Weighted cluster bounds for the t–J–V model on a chain with triangles, four-rings and four sites per cell at n = 3/4

Spin-½ electrons move on an infinite one-dimensional lattice with sites A, B, C and D in each cell, and the operators c are projected so that no site is doubly occupied. Each cell's bonds, with the far end's cell offset in brackets, are of five types:
  α: A–C, B–D
  β: A–D
  γ: B–C
  δ: B–B(1), C–C(1)
  ζ: B–C(1)
Coordination numbers are 2 for A and D, and 5 for B and C.

  H = Σ_bonds [−t T_ij + V n_i n_j + J(S_i·S_j − (1/4) n_i n_j)],

with T_ij = Σ_σ (c†_iσ c_jσ + h.c.), n_i = n_i↑ + n_i↓ and S_i the spin at i. Here t = −1, V = 3 and J = 0.4. There are n = 3/4 electrons per site, or 3 per cell, and e is the ground-state energy per site. How well do clusters of 2 to 10 sites bound e from below?

Bounds are rounded outwards (lower ones down, upper ones up), and levels are rounded down unless marked “about”; a tiny safety margin can shift even round values. Gaps and percentages come from the printed numbers.

Single bonds. Sharing each site's terms equally among its bonds writes H − μ Σ n_i, with μ = 14, as a sum of two-site operators h.
  α, 2 per cell (1 = A, 2 = C): h = T_12 + 0.4 S_1·S_2 + 2.9 n_1 n_2 − 7 n_1 − 2.8 n_2. With N = 0 to 2 electrons the lowest levels are 0, −4.9 − 0.1√541 ≥ −7.2260 and −7.2.
  β, 1 per cell (1 = A, 2 = D): h = T_12 + 0.4 S_1·S_2 + 2.9 n_1 n_2 − 7(n_1 + n_2). The levels are 0, −8 and −11.4.
  γ, 1 per cell (1 = B, 2 = C): h = T_12 + 0.4 S_1·S_2 + 2.9 n_1 n_2 − 2.8(n_1 + n_2). The levels are 0, −3.8 and −3.
  δ, 2 per cell (1 = B, 2 = B): the same h as γ.
  ζ, 1 per cell (1 = B, 2 = C): the same h as γ.
A cell has ⟨Σ n_i⟩ = 3, so e ≥ [2 × (−7.226) − 11.4 − 3.8 + 2 × (−3.8) − 3.8 + 14 × 3]/4 = 0.2370.

Upper bounds come from trial states. Uncorrelated sites, filled at random, have energy 1827/640. A Fermi sea with one fixed spin direction on each site in a doubled cell (a net spin of 0.12 per site, densities that differ by up to 0.67 on equivalent sites) gives e ≤ 1.5598. Matrix-product states of bond dimension 16, 40 and 100 give e ≤ 1.4643, 1.4561 and 1.4537. A gap is the distance from a lower bound to 1.4537, relative to the energy 1827/640 − 1.4537 ≈ 1.4010 gained over the uncorrelated sites.

Anderson's clusters. Averaging a ground state over the lattice's symmetries keeps its energy and gives equivalent terms equal means. The equivalent sites are A ~ D and B ~ C. So if a cluster operator h has the same total coefficient, for each type of term, as one cell of H − μ Σ n_i, then 4e − 3μ = ⟨h⟩, which is at least the lowest level λ of h over all sectors of particle number and Sᶻ. Each bound has its own best μ, and a cluster's means refer to a mixture of the lowest states of h with the right density. Several clusters (I, II, …) may share h, and then their λ add. In equal sharing, each of them counts once for every symmetric copy that it has per cell. The table gives the lower bound on e when each total is shared equally, and when the shares are optimized. Sites are named by position, so B1 is site B of cell 1.
row | sites | shape | bonds | largest sector | equal weights | optimized | gap | seconds
(a) | B0 C0 C1; A0 B0 D0 | triangle; path | 1γ 1δ 1ζ; 1α 1β | 6 | 0.5788 | 1.0340 | 30% | <0.1
(b) | B0 C0 D0 C1; A0 B0 C0 D0 | triangle, one dangling site; 4-ring | 1α 1γ 1δ 1ζ; 2α 1β 1γ | 12 | 0.9057 | 1.0797 | 27% | 0.2
(c) | A0 B0 C0 D0 C1 | triangle, 4-ring | 2α 1β 1γ 1δ 1ζ | 30 | 0.9866 | 1.1189 | 24% | 0.1
(d) | B0 A1 B1 C1 D1 C2 | two triangles, 4-ring | 2α 1β 1γ 2δ 2ζ | 90 | 0.4717 | 1.1385 | 22% | 0.1
(e) | B0 C0 A1 B1 C1 D1 C2 | three triangles, 4-ring | 2α 1β 2γ 3δ 2ζ | 210 | 0.5446 | 1.3544 | 7.1% | 0.7
(f) | B0 C0 A1 B1 C1 D1 B2 C2 | four triangles, 4-ring | 2α 1β 3γ 4δ 2ζ | 560 | 0.5750 | 1.3697 | 6.0% | 0.6
(g) | B0 C0 A1 B1 C1 D1 B2 C2 C3 | five triangles, 4-ring | 2α 1β 3γ 5δ 3ζ | 1680 | 0.6089 | 1.3835 | 5.0% | 5
(h) | A0 B0 C0 D0 A1 B1 C1 D1 C2 | three triangles, two 4-rings | 4α 2β 2γ 3δ 2ζ | 1680 | 1.0534 | 1.3616 | 6.6% | 4
(i) | B0 B1 C1 A2 B2 C2 D2 B3 C3 C4 | six triangles, 4-ring | 2α 1β 3γ 6δ 4ζ | 4200 | 0.6836 | 1.3884 | 4.7% | 8
(j) | B0 A1 B1 C1 D1 A2 B2 C2 D2 C3 | four triangles, two 4-rings | 4α 2β 2γ 4δ 3ζ | 4200 | 0.9442 | 1.3817 | 5.1% | 7
With equal weights (d), (e), (f), (g), (i) and (j) each lose to some smaller cluster. Optimized, (b) with 4 sites beats every equal-weight row.

Number the sites as listed, from 1. Row (a) has bonds γ 12, δ 23, ζ 13 in I and α 23, β 13 in II. Its optimized weights, at μ = 9.19, round to
  h on I = T_12 + 2 T_23 + T_13 + 0.4 S_1·S_2 + 0.8 S_2·S_3 + 0.4 S_1·S_3 + 2.9 n_1 n_2 + 5.8 n_2 n_3 + 2.9 n_1 n_3 − 2.35 n_1 − 4.92 n_2 − 4.92 n_3.
  h on II = 2 T_23 + T_13 + 0.8 S_2·S_3 + 0.4 S_1·S_3 + 5.8 n_2 n_3 + 2.9 n_1 n_3 − 3.85 n_1 − 14.53 n_3 − 6.19 n_2.
With 0, 1, 2, … electrons the lowest levels are about 0.00, −6.920, −6.919, −1.19 on I; 0.00, −15.07, −16.512, −16.516 on II. The proved minima give e ≥ [−6.9201 − 16.5165 + 9.19 × 3]/4 ≥ 1.0333. A separate certificate, not shown, has less rounded coefficients, and its own minima over all particle numbers give 1.0340.

Row (c) has bonds α 13 24, β 14, γ 23, δ 35, ζ 25. Its optimized weights, at μ = 8.39, round to
  h = 1.87 T_13 + 0.13 T_24 + T_14 + T_23 + 2 T_35 + T_25 + 0.7 S_1·S_3 + 0.1 S_2·S_4 + 0.4 S_1·S_4 + 0.4 S_2·S_3 + 0.8 S_3·S_5 + 0.4 S_2·S_5 + 0.63 n_1 n_3 + 5.17 n_2 n_4 + 2.9 n_1 n_4 + 2.9 n_2 n_3 + 5.8 n_3 n_5 + 2.9 n_2 n_5 − 8.18 n_1 − 8.6 n_4 − 7.79 n_2 − 4.83 n_3 − 4.16 n_5.
The levels are about 0.00, −9.86, −17.12, −20.696, −20.693, −14.26. The proved minimum gives e ≥ [−20.6962 + 8.39 × 3]/4 ≥ 1.1184. A separate certificate with less rounded coefficients gives 1.1189.

Row (d) has bonds α 24 35, β 25, γ 34, δ 13 46, ζ 14 36. In its certificate, at μ = 11.43, h is the sum over rows of the coefficient times the average of the operators.
operators | equal share | mean at equal shares (uncertified) | optimized coefficient, rounded
n_i on B and C, total −22.86:
  n_1, n_6 | 1/2 | 0.96 | −7.23
  n_3, n_4 | 1/2 | 0.07 | −15.63
The terms that leave no choice add 2(T_24 + T_35)/2 + T_25 + T_34 + 2(T_13 + T_46)/2 + (T_14 + T_36)/2 + 0.8(S_2·S_4 + S_3·S_5)/2 + 5.8(n_2 n_4 + n_3 n_5)/2 + 0.4 S_2·S_5 + 2.9 n_2 n_5 + 0.4 S_3·S_4 + 2.9 n_3 n_4 + 0.8(S_1·S_3 + S_4·S_6)/2 + 5.8(n_1 n_3 + n_4 n_6)/2 + 0.4(S_1·S_4 + S_3·S_6)/2 + 2.9(n_1 n_4 + n_3 n_6)/2 − 22.86(n_2 + n_5)/2.
The levels are about 0.00, −12.69, −21.73, −26.50, −29.736, −29.736, −26.41. The proved minimum gives e ≥ [−29.7361 + 11.43 × 3]/4 ≥ 1.1384. A separate certificate with less rounded coefficients gives 1.1385. Equal weights let ⟨n_1⟩ exceed ⟨n_3⟩ by 0.89, and the optimum brings both to about 0.51.

Reweighting (d) gains 0.6668, or 68% of its gap at equal weights.

The gap 0.3152 of (d) splits among the terms of H by the difference of their uncertified means:
term | coefficient per site | mean in the bound | in the best trial state | part of the gap
T_ij on α bonds | 0.5 | −0.146 | −0.169 | −0.012
T_ij on γ bonds | 0.25 | −0.067 | −0.020 | 0.012
T_ij on δ bonds | 0.5 | −0.959 | −0.436 | 0.262
T_ij on ζ bonds | 0.25 | −0.038 | −0.337 | −0.075
S_i·S_j on α bonds | 0.2 | −0.234 | −0.195 | 0.008
S_i·S_j on β bonds | 0.1 | −0.541 | −0.595 | −0.005
n_i n_j on β bonds | 0.725 | 0.977 | 0.967 | −0.007
n_i n_j on γ bonds | 0.725 | 0.256 | 0.312 | 0.041
n_i n_j on δ bonds | 1.45 | 0.028 | 0.135 | 0.155
S_i·S_j on ζ bonds | 0.1 | −0.130 | −0.053 | 0.008
n_i n_j on ζ bonds | 0.725 | 0.258 | 0.161 | −0.070
Four smaller terms, not listed, make up −0.002.

Result: 1.3884 ≤ e ≤ 1.4537, a gap of 4.7%. The lower bound comes from row (i), by a separate certificate that is not shown. The best mean-field energy found, 1.5598, is too high by 0.1061 to 0.1714.